Partition function of an Ising antiferromagnet on a small-world ring

Spins σ = ±1 on sites a to m have H = −ΣJσσ′ over 20 bonds.
J = −1: ab, ag, am, bc, bh, cd, cl, de, dk, ef, fg, fh, gh, gi, gl, hi, ij, jk, kl, lm
Bound ln Z at kT = 1.

Bounds are rounded outwards (lower ones down, upper ones up), and the gaps between them come from the printed numbers.

As a trial state, keep only the tree ag, am, bh, cd, de, dk, ef, gh, ij, jk, kl, lm. Correlations multiply along it, with t = tanh(1) = 0.7616, so the other bonds' J⟨σσ⟩ are: ab via gh, t³; bc via hgamlkd, −t⁸; cl via dk, t³; fg via edklma, t⁷; fh via edklmag, −t⁸; gi via amlkj, −t⁶; gl via am, t³; hi via gamlkj, t⁷. Gibbs–Bogoliubov adds (3t³ − t⁶ + 2t⁷ − 2t⁸)/T to 13 ln 2 + 12 ln cosh(1), so ln Z ≥ 15.417. Retuning the tree's correlations gives 15.784, with ag moving most, to −0.98.

If a random tree contains each bond with probability ρ, then H is the mean of tree models with couplings J/ρ, and convexity bounds ln Z from above. With the two trees
ab, am, bh, cd, dk, ef, fh, gi, hi, ij, jk, kl
ag, bc, cl, de, dk, fg, gh, gl, ij, jk, kl, lm
equally likely, ln Z ≤ 13 ln 2 + 8 ln cosh(2) + 4 ln cosh(1) ≤ 21.347. Over all 17,021 spanning trees, ρ is the effective resistance: it runs from about 0.40 on gh to about 0.72 on ij. The unrounded values give 21.157.

Any n sites can hold Σρ ≤ n − 1, and within that limit the best ρ evens out |J|/ρ. The densest part is the whole graph, with Σ|J| = 20 for twelve tree bonds. So ln Z ≤ 13 ln 2 + 12 ln cosh(5/3) ≤ 21.114, whatever the signs.

Splitting Z by the relative signs of some spins merges them into one, which feels the sum of their fields. Each line bounds one branch's ln Z with its own best ρ, after any constant ΣJσσ′/T among the merged spins.
g = h: field −a − b − 2f − 2i − l; −1 + 12 ln 2 + 2 ln cosh(2) + 9 ln cosh(5/3) ≤ 19.0450
g = −h: field −a + b − l; 1 + 12 ln 2 + 5 ln cosh(8/5) + 2 ln cosh(3/2) + 4 ln cosh(1) ≤ 17.4979
g = h = a: field −2b − 2f − 2i − l − m; −2 + 11 ln 2 + 3 ln cosh(2) + 7 ln cosh(12/7) ≤ 16.9711
g = h = −a: field −2f − 2i − l + m; 11 ln 2 + 2 ln cosh(2) + 7 ln cosh(11/7) + ln cosh(1) ≤ 17.1522
g = −h = a: field −l − m; 11 ln 2 + 2 ln cosh(3/2) + 3 ln cosh(4/3) + 5 ln cosh(1) ≤ 13.6265
g = −h = −a: field 2b − l + m; 2 + 11 ln 2 + ln cosh(2) + 3 ln cosh(5/3) + 2 ln cosh(3/2) + 4 ln cosh(1) ≤ 17.4214
g = h = a = c: field −3b − d − 2f − 2i − 2l − m; −2 + 10 ln 2 + ln cosh(3) + 4 ln cosh(2) + 4 ln cosh(7/4) ≤ 16.8873
g = h = a = −c: field −b + d − 2f − 2i − m; −2 + 10 ln 2 + 2 ln cosh(2) + 6 ln cosh(3/2) + ln cosh(1) ≤ 13.1479
g = h = −a = c: field −b − d − 2f − 2i − 2l + m; 10 ln 2 + 4 ln cosh(2) + 4 ln cosh(7/4) + ln cosh(1) ≤ 17.0117
g = h = −a = −c: field b + d − 2f − 2i + m; 10 ln 2 + 2 ln cosh(2) + 6 ln cosh(3/2) + ln cosh(1) ≤ 15.1479
g = −h = a = c: field −b − d − 2l − m; 10 ln 2 + 2 ln cosh(2) + 2 ln cosh(3/2) + 5 ln cosh(1) ≤ 13.4613
g = −h = a = −c: field b + d − m; 10 ln 2 + 4 ln cosh(5/4) + 5 ln cosh(1) ≤ 11.6434
g = −h = −a = c: field b − d − 2l + m; 2 + 10 ln 2 + 2 ln cosh(2) + 2 ln cosh(3/2) + 5 ln cosh(1) ≤ 15.4613
g = −h = −a = −c: field 3b + d + m; 2 + 10 ln 2 + ln cosh(3) + 4 ln cosh(5/4) + 4 ln cosh(1) ≤ 15.5189
The table sums Z over these branches and those of further splits, giving each its own retuned tree for the lower bound. The spins are picked greedily for the upper bound, in an untimed search. Gaps are relative to ln Z − 13 ln 2, which by enumeration is 7.630.
spins merged | ln Z ≥ | ln Z ≤ | gap | time
gh | 16.433 | 19.238 | 37% | 0.1 s
gha | 16.477 | 18.307 | 24% | 0.2 s
ghac | 16.504 | 17.940 | 19% | 0.3 s
ghacm | 16.525 | 17.632 | 15% | 0.6 s
ghacmk | 16.614 | 17.473 | 11% | 0.5 s
ghacmki | 16.636 | 16.719 | 1.1% | 0.5 s
ghacmkie | 16.641 | 16.642 | 0.013% | 0.3 s

Of two rings of 3 bonds, all are frustrated; of four rings of 4 bonds, none is frustrated. Enumeration gives the levels −14 (×6), −12 (×36), −10 (×120), −8 (×286), … and ln Z = 16.641. Bethe's choice ρ = 1 gives 17.687, which the bounds already show to be too high. At other temperatures, without branching, ln Z is bounded as follows.
T | tree ≥ | exact | reweighted ≤
4 | 9.39 | 9.61 | 10.03
2 | 10.67 | 11.28 | 12.77
1/2 | 29.45 | 29.90 | 40.71
1/4 | 57.38 | 57.79 | 80.70